Lattice gas on the square bilayer, with V₁, V₁′, V₂′, W₁ and W₂

The infinite square bilayer consists of the integer points (x, y, z) with z = 0 or 1, with metric R² = x² + y² + z². Each site has an occupation n = 0 or 1, and H = Σ V nᵢnⱼ + Σ W nᵢnⱼnₖ, counting each pair once, with couplings labelled by symmetry class. W₁ acts on every image of the right triangle (0,0,0), (1,0,0), (0,0,1) (4 per site). W₂ acts on every image of the right triangle (0,0,0), (1,0,0), (0,1,0) (4 per site).

class | R² | example | pairs per site
1 | 1 | (0,0,0) to (1,0,0), Δz = 0 | 2
1′ | 1 | (0,0,0) to (0,0,1), Δz = ±1 | 1/2
2′ | 2 | (0,0,0) to (1,1,0), Δz = 0 | 2

Bound the least energy per site E₀ at each density θ from 0 to 1, for (V₁, V₁′, V₂′, W₁, W₂) = (12, −3, 3, 2, 3), (3, 2, 3, 1, 1), (12, 8, 5, −2, 2), (5, 5, 1, 1, 2) and (12, 5, 9, −3, −1).

With spatial averages θ = ⟨n⟩, P = ⟨nᵢnⱼ⟩ and T = ⟨nᵢnⱼnₖ⟩, the energy per site is E = 2V₁P₁ + (1/2)V₁′P₁′ + 2V₂′P₂′ + 4W₁T₁ + 4W₂T₂. An inequality that holds in every state of a small cluster can be averaged over all the cluster's symmetry images. That makes it a linear constraint on these moments in any configuration, periodic or not. Below, a, b, c, … are the values on a cluster's sites, in order, and brackets give the classes of their pairs. Coexisting domains of two structures attain the chord between their points (θ, E). Kanamori's method proves a chord to be E₀ by writing E minus the chord as a sum of nonnegative terms.

For (12, −3, 3, 2, 3), E = 24P₁ − (3/2)P₁′ + 6P₂′ + 8T₁ + 12T₂. A search of periodic cells suggests these structures, with moments (θ, P₁, P₁′, P₂′, T₁, T₂):
I: the empty lattice; (0, 0, 0, 0, 0, 0); E = 0
II: particles only at (0,0,0), (0,0,1), with periods (2,0,0), (0,2,0) (8-site cell); (1/4, 0, 1/4, 0, 0, 0); E = −3/8
III: particles only where x + y ≡ 0 mod 2 (4-site cell); (1/2, 0, 1/2, 1/2, 0, 0); E = 9/4
IV: vacancies only at (0,0,0), (1,1,1), with periods (2,0,0), (0,2,0) (8-site cell); (3/4, 1/2, 1/2, 1/2, 1/4, 1/4); E = 77/4
V: the full lattice; (1, 1, 1, 1, 1, 1); E = 97/2

On the right triangle a (0,0,0), b (1,0,0), c (0,0,1) [ab in class 1; ac in 1′; abc in T₁], L₁ = ⟨a(1−b)(1−c)⟩ = θ − P₁ − P₁′ + T₁ ≥ 0.
Chord I–II is exact, as E + (3/2)θ = (3/2)L₁ + (51/2)P₁ + 6P₂′ + (13/2)T₁ + 12T₂ ≥ 0.
On the square a (0,0,0), b (1,0,0), c (0,1,0), d (1,1,0) [ab, ac, bd, cd in 1; ad, bc in 2′], the integer N = a+b+c+d has ⟨N⟩ = 4θ and ⟨N²⟩ = 4θ + 8P₁ + 4P₂′, so (N−1)(N−2) ≥ 0 gives L₂ = 1 − 4θ + 4P₁ + 2P₂′ ≥ 0.
Chord II–III is exact, as E − ((21/2)θ − 3) = (3/2)L₁ + 3L₂ + (27/2)P₁ + (13/2)T₁ + 12T₂ ≥ 0.
On (0,0,0), (1,0,0) [in class 1], L₃ = ⟨(1−a)(1−b)⟩ = 1 − 2θ + P₁ ≥ 0.
On (0,0,0), (1,0,0), (0,1,0) [ab, ac in 1; bc in 2′; abc in T₂], ⟨b(1−a)(1−c) + c(1−a)(1−b)⟩ = 2θ − 2P₁ − 2P₂′ + 2T₂, so L₄ = θ − P₁ − P₂′ + T₂ ≥ 0.
On the sites of L₂, N = a+b+c+d has ⟨N⟩ = 4θ and ⟨N²⟩ = 4θ + 8P₁ + 4P₂′, so (N−2)(N−3) ≥ 0 gives L₅ = 3 − 8θ + 4P₁ + 2P₂′ ≥ 0.
On the square a (0,0,0), b (1,0,0), c (0,0,1), d (1,0,1), add these lines, whose means follow the arrows:
  −(a + b + c + d) → −4θ
  abc + abd + acd + bcd → 4T₁
Over 2⁴ states the least sum is −2, so L₆ = 1 − 2θ + 2T₁ ≥ 0.
Chord III–IV is exact, as E − (68θ − 127/4) = (3/2)L₁ + (3/2)L₃ + 12L₄ + 9L₅ + (13/4)L₆ ≥ 0.
On (0,0,0), (1,1,0) [in class 2′], L₇ = ⟨(1−a)(1−b)⟩ = 1 − 2θ + P₂′ ≥ 0.
On (0,0,0), (0,0,1) [in class 1′], L₈ = ⟨(1−a)(1−b)⟩ = 1 − 2θ + P₁′ ≥ 0.
Chord IV–V is exact, as E − (117θ − 137/2) = 8L₁ + 44L₃ + 12L₄ + 18L₇ + (13/2)L₈ ≥ 0.

So at chemical potential μ the ground state has θ = 1/4 for −3/2 < μ < 21/2, θ = 1/2 for 21/2 < μ < 68 and θ = 3/4 for 68 < μ < 117. A linear program at fixed θ also bounds E₀, starting from the range that the one-site moment leaves each term alone (Fréchet's inequalities). The table gives its bound at the θ of II, III and IV as larger clusters are admitted, and the worst gap there, relative to the 59/8 by which III beats a random arrangement with the same θ, which has E = 77/8.

θ | 1/4 | 1/2 | 3/4 | gap
each term alone (Fréchet) | −3/8 | −3/4 | 151/8 | 41%
plus L on ≤ 3 sites | −3/8 | −3/4 | 77/4 | 41%
plus L on ≤ 4 sites | −3/8 | 9/4 | 77/4 | 0

For (3, 2, 3, 1, 1), E = 6P₁ + P₁′ + 6P₂′ + 4T₁ + 4T₂. The candidates are:
I: θ = 0, E = 0
VI: particles only at (0,0,0), (0,1,1), with periods (2,0,0), (0,2,0) (8-site cell); (1/4, 0, 0, 0, 0, 0); E = 0
VII: particles only where y + z ≡ 0 mod 2 (4-site cell); (1/2, 1/4, 0, 0, 0, 0); E = 3/2
IV: θ = 3/4, E = 17/2
V: θ = 1, E = 21

Chord I–VI is exact, as E = 6P₁ + P₁′ + 6P₂′ + 4T₁ + 4T₂ ≥ 0.
Chord VI–VII is exact, as E − (6θ − 3/2) = (3/2)L₂ + P₁′ + 3P₂′ + 4T₁ + 4T₂ ≥ 0.
On the square a (0,0,0), b (1,0,0), c (0,1,0), d (1,1,0), add:
  a + b + c + d → 4θ
  −2(ab + ac + bd + cd) → −8P₁
  −2(ad + bc) → −4P₂′
  3(abc + abd + acd + bcd) → 12T₂
Over 2⁴ states the least sum is 0, so L₉ = θ − 2P₁ − P₂′ + 3T₂ ≥ 0.
Chord VII–IV is exact, as E − (28θ − 25/2) = (13/6)L₅ + 2L₆ + 3L₇ + L₈ + (4/3)L₉ ≥ 0.
Chord IV–V is exact, as E − (50θ − 29) = 4L₁ + 14L₃ + 4L₄ + 10L₇ + 5L₈ ≥ 0.
So θ = 1/4 for 0 < μ < 6, θ = 1/2 for 6 < μ < 28 and θ = 3/4 for 28 < μ < 50.

For (12, 8, 5, −2, 2), E = 24P₁ + 4P₁′ + 10P₂′ − 8T₁ + 8T₂. The candidates are:
I: θ = 0, E = 0
VI: θ = 1/4, E = 0
VIII: particles only where x + y + z ≡ 0 mod 2 (4-site cell); (1/2, 0, 0, 1/2, 0, 0); E = 5
IX: vacancies only at (0,0,0), (0,1,1), with periods (2,0,0), (0,2,0) (8-site cell); (3/4, 1/2, 1/2, 1/2, 3/8, 1/4); E = 18
V: θ = 1, E = 38

On the tetrahedron a (0,0,0), b (1,0,0), c (0,1,0), d (0,0,1) [ad in class 1′; abc in T₂; abd, acd in T₁], L₁₀ = ⟨abc(1−d) + ad(1−b)(1−c)⟩ = P₁′ − 2T₁ + T₂ ≥ 0.
Chord I–VI is exact, as E = 4L₁₀ + 24P₁ + 10P₂′ + 4T₂ ≥ 0.
Chord VI–VIII is exact, as E − (20θ − 5) = 5L₂ + 4L₁₀ + 4P₁ + 4T₂ ≥ 0.
Chord VIII–IX is exact, as E − (52θ − 21) = 4L₃ + (17/3)L₅ + (4/3)L₉ + 4L₁₀ ≥ 0.
Chord IX–V is exact, as E − (80θ − 42) = 28L₃ + 4L₄ + 14L₇ + 4L₁₀ ≥ 0.
So θ = 1/4 for 0 < μ < 20, θ = 1/2 for 20 < μ < 52 and θ = 3/4 for 52 < μ < 80. At θ = 1/2 the linear program's bound, with Fréchet's inequalities always kept, drops from 5 to 1 without L₁₀. No other single L matters there.

For (5, 5, 1, 1, 2), E = 10P₁ + (5/2)P₁′ + 2P₂′ + 4T₁ + 8T₂. The candidates are:
I: θ = 0, E = 0
VI: θ = 1/4, E = 0
VIII: θ = 1/2, E = 1
IV: θ = 3/4, E = 41/4
V: θ = 1, E = 53/2

Chord I–VI is exact, as E = 10P₁ + (5/2)P₁′ + 2P₂′ + 4T₁ + 8T₂ ≥ 0.
Chord VI–VIII is exact, as E − (4θ − 1) = L₂ + 6P₁ + (5/2)P₁′ + 4T₁ + 8T₂ ≥ 0.
Chord VIII–IV is exact, as E − (37θ − 35/2) = 6L₃ + (7/3)L₅ + 2L₆ + (5/2)L₈ + (8/3)L₉ ≥ 0.
Chord IV–V is exact, as E − (65θ − 77/2) = 4L₁ + 22L₃ + 8L₄ + 10L₇ + (13/2)L₈ ≥ 0.
So θ = 1/4 for 0 < μ < 4, θ = 1/2 for 4 < μ < 37 and θ = 3/4 for 37 < μ < 65.

For (12, 5, 9, −3, −1), E = 24P₁ + (5/2)P₁′ + 18P₂′ − 12T₁ − 4T₂. The candidates are:
I: θ = 0, E = 0
VI: θ = 1/4, E = 0
X: particles only where y ≡ 0 mod 2 (4-site cell); (1/2, 1/4, 1/2, 0, 1/4, 0); E = 17/4
XI: vacancies only at (0,0,0), (0,0,1), with periods (2,0,0), (0,2,0) (8-site cell); (3/4, 1/2, 3/4, 1/2, 1/2, 1/4); E = 127/8
V: θ = 1, E = 57/2

On (0,0,0), (1,0,0), (0,1,0) [bc in class 2′; abc in T₂], L₁₁ = ⟨bc(1−a)⟩ = P₂′ − T₂ ≥ 0.
On (0,0,0), (1,0,0), (0,0,1) [ab in class 1; abc in T₁], L₁₂ = ⟨ab(1−c)⟩ = P₁ − T₁ ≥ 0.
Chord I–VI is exact, as E = (5/2)L₁₀ + (13/2)L₁₁ + 7L₁₂ + 17P₁ + (23/2)P₂′ ≥ 0.
Chord VI–X is exact, as E − (17θ − 17/4) = (17/4)L₂ + (5/2)L₁₀ + (13/2)L₁₁ + 7L₁₂ + 3P₂′ ≥ 0.
On the sites of L₄, L₁₃ = ⟨(1−a)(1−b)(1−c)⟩ = 1 − 3θ + 2P₁ + P₂′ − T₂ ≥ 0.
Chord X–XI is exact, as E − ((93/2)θ − 19) = L₅ + (19/2)L₇ + (5/2)L₁₀ + 7L₁₂ + (13/2)L₁₃ ≥ 0.
Chord XI–V is exact, as E − ((101/2)θ − 22) = 4L₃ + (23/2)L₇ + (5/2)L₁₀ + 7L₁₂ + (13/2)L₁₃ ≥ 0.
So θ = 1/4 for 0 < μ < 17, θ = 1/2 for 17 < μ < 93/2 and θ = 3/4 for 93/2 < μ < 101/2. At θ = 1/2 the linear program's bound drops from 17/4 to 3 without L₁₀. No other single L matters there.

The searches whose results were kept took 0.8 s.